Counting the levels of a potential that changes its power

In the continuum in three dimensions, H = −∇² + V(r) (ħ = 1, mass ½), with V(r) = 0.5r√(1 + r). For E = 8, 6 and 4.5, limit the number N(ℓ) of levels below E with angular momentum ℓ, and the total Σ(2ℓ + 1)N(ℓ).

Limits and their constants are rounded outwards to the digits shown (lower ones down, upper ones up), before being turned into whole counts. The tables' limits and the percentages come from the printed numbers.

In t = ln r, N(ℓ) counts the levels of −d²/dt² − q below −λ², where λ = ℓ + ½ and q = r²(E − V). At E = 8, q = 8r² − 0.5r³√(1 + r), which peaks at r ≈ 4.1 and vanishes at 6.03. As q ≤ 56.69 ≤ 8.5², only ℓ ≤ 7 can count (Hardy). Each nodal interval needs its own share of ∫q₊^p dt, where q₊ = max(q, 0) (Bargmann for p = 1, otherwise Glaser–Martin–Grosse–Thirring):
∫q₊ dt ≈ 60.124, times 1/2, gives N ≤ 30.07/λ
∫q₊² dt ≈ 2286.8, times 3/16, gives N ≤ 428.8/λ³
∫q₊⁴ dt ≈ 5055800, times 945/8192, gives N ≤ 583300/λ⁷
∫√q₊ dt ≈ 12.414, times 2/π, gives N ≤ 7.91, as V is monotonic (Calogero–Cohn)
Solvable wells in t, with y ∝ r^b, give both limits. Morse's c + A(2y − y²) has ⌈(√A − √(λ² − c))/|b| − ½⌉ levels. A negative count means none. Interval arithmetic proves:
(a) Aimed at ℓ = 0, y = (r/4.1)² allows q ≥ 56(2y − y²), so N ≥ ⌈3.241 − λ/2⌉.
(b) Aimed at ℓ = 0, y = (r/4.1)^(3/2) allows q ≤ 58(2y − y²), so N ≤ ⌈4.578 − 2λ/3⌉.
The table has the three integral limits that depend on λ, which are to be rounded down, and the lettered ones, which are to be rounded up. Then come the range that all the limits prove, Calogero and Cohn's included, and the true N from a validated node count.
ℓ | p=1 | p=2 | p=4 | (a) | (b) | proved | N
0 | 60.2 | 3440 | 74700000 | 2.99 | 4.25 | 3–5 | 4
1 | 20.1 | 128 | 34200 | 2.49 | 3.58 | 3–4 | 3
2 | 12.1 | 27.5 | 956 | 1.99 | 2.92 | 2–3 | 3
3 | 8.60 | 10.1 | 90.7 | 1.49 | 2.25 | 2–3 | 2
4 | 6.69 | 4.71 | 15.7 | 0.99 | 1.58 | 1–2 | 2
5 | 5.47 | 2.58 | 3.84 | 0.49 | 0.92 | 1 | 1
6 | 4.63 | 1.57 | 1.19 | −0.01 | 0.25 | 0–1 | 1
7 | 4.01 | 1.02 | 0.44 | −0.51 | −0.42 | 0 | 0
The total, 84, is bracketed by 3 + 9 + 10 + 14 + 9 + 11 = 56 and 5 + 12 + 15 + 21 + 18 + 11 + 13 = 95. For ℓ ≤ 7, Bargmann alone allows 457, and all the integrals 183. Numerically, as λ rises from ½, N drops at λ ≈ 0.89, 2.83, 4.72 and 6.60. These have Σλ ≈ 15.04 and Σλ³ ≈ 416.0, which are 50% and 97% of their Lieb–Thirring limits, 30.07 and 428.8.

At E = 6, q = 6r² − 0.5r³√(1 + r), which peaks at r ≈ 3.4 and vanishes at 4.93. As q ≤ 28.14 ≤ 5.5², only ℓ ≤ 4 can count. The integrals are about 29.888, 564.38, 307540 and 8.7572, so N ≤ 14.95/λ, 105.9/λ³, 35480/λ⁷ and 5.58.
(a) Aimed at ℓ = 0, y = (r/3.4)² allows q ≥ 28(2y − y²), so N ≥ ⌈2.145 − λ/2⌉.
(b) Aimed at ℓ = 0, y = (r/3.4)^(3/2) allows q ≤ 29(2y − y²), so N ≤ ⌈3.091 − 2λ/3⌉.
ℓ | p=1 | p=2 | p=4 | (a) | (b) | proved | N
0 | 29.9 | 848 | 4550000 | 1.89 | 2.76 | 2–3 | 3
1 | 9.97 | 31.4 | 2080 | 1.39 | 2.10 | 2–3 | 2
2 | 5.98 | 6.78 | 58.2 | 0.89 | 1.43 | 1–2 | 1
3 | 4.28 | 2.47 | 5.52 | 0.39 | 0.76 | 1 | 1
4 | 3.33 | 1.17 | 0.95 | −0.11 | 0.10 | 0 | 0
The total, 21, is bracketed by 2 + 6 + 5 + 7 = 20 and 3 + 9 + 10 + 7 = 29.

At E = 4.5, q = 0.5r²(9 − r√(1 + r)), which peaks at r ≈ 2.8 and vanishes at 4.02. As q ≤ 13.9 ≤ 4.5², only ℓ ≤ 3 can count. The integrals are about 14.781, 137.84, 18314 and 6.1624, so N ≤ 7.391/λ, 25.85/λ³, 2113/λ⁷ and 3.93.
(a) Aimed at ℓ = 0, y = (r/2.8)² allows q ≥ 13(2y − y²), so N ≥ ⌈1.302 − λ/2⌉.
(b) Aimed at ℓ = 0, y = (r/2.8)^(3/2) allows q ≤ 14(2y − y²), so N ≤ ⌈1.995 − 2λ/3⌉.
ℓ | p=1 | p=2 | p=4 | (a) | (b) | proved | N
0 | 14.8 | 207 | 271000 | 1.05 | 1.67 | 2 | 2
1 | 4.93 | 7.66 | 124 | 0.55 | 0.995 | 1 | 1
2 | 2.96 | 1.66 | 3.47 | 0.05 | 0.33 | 1 | 1
3 | 2.12 | 0.61 | 0.33 | −0.45 | −0.33 | 0 | 0
The total is exactly 2 + 3 + 5 = 10.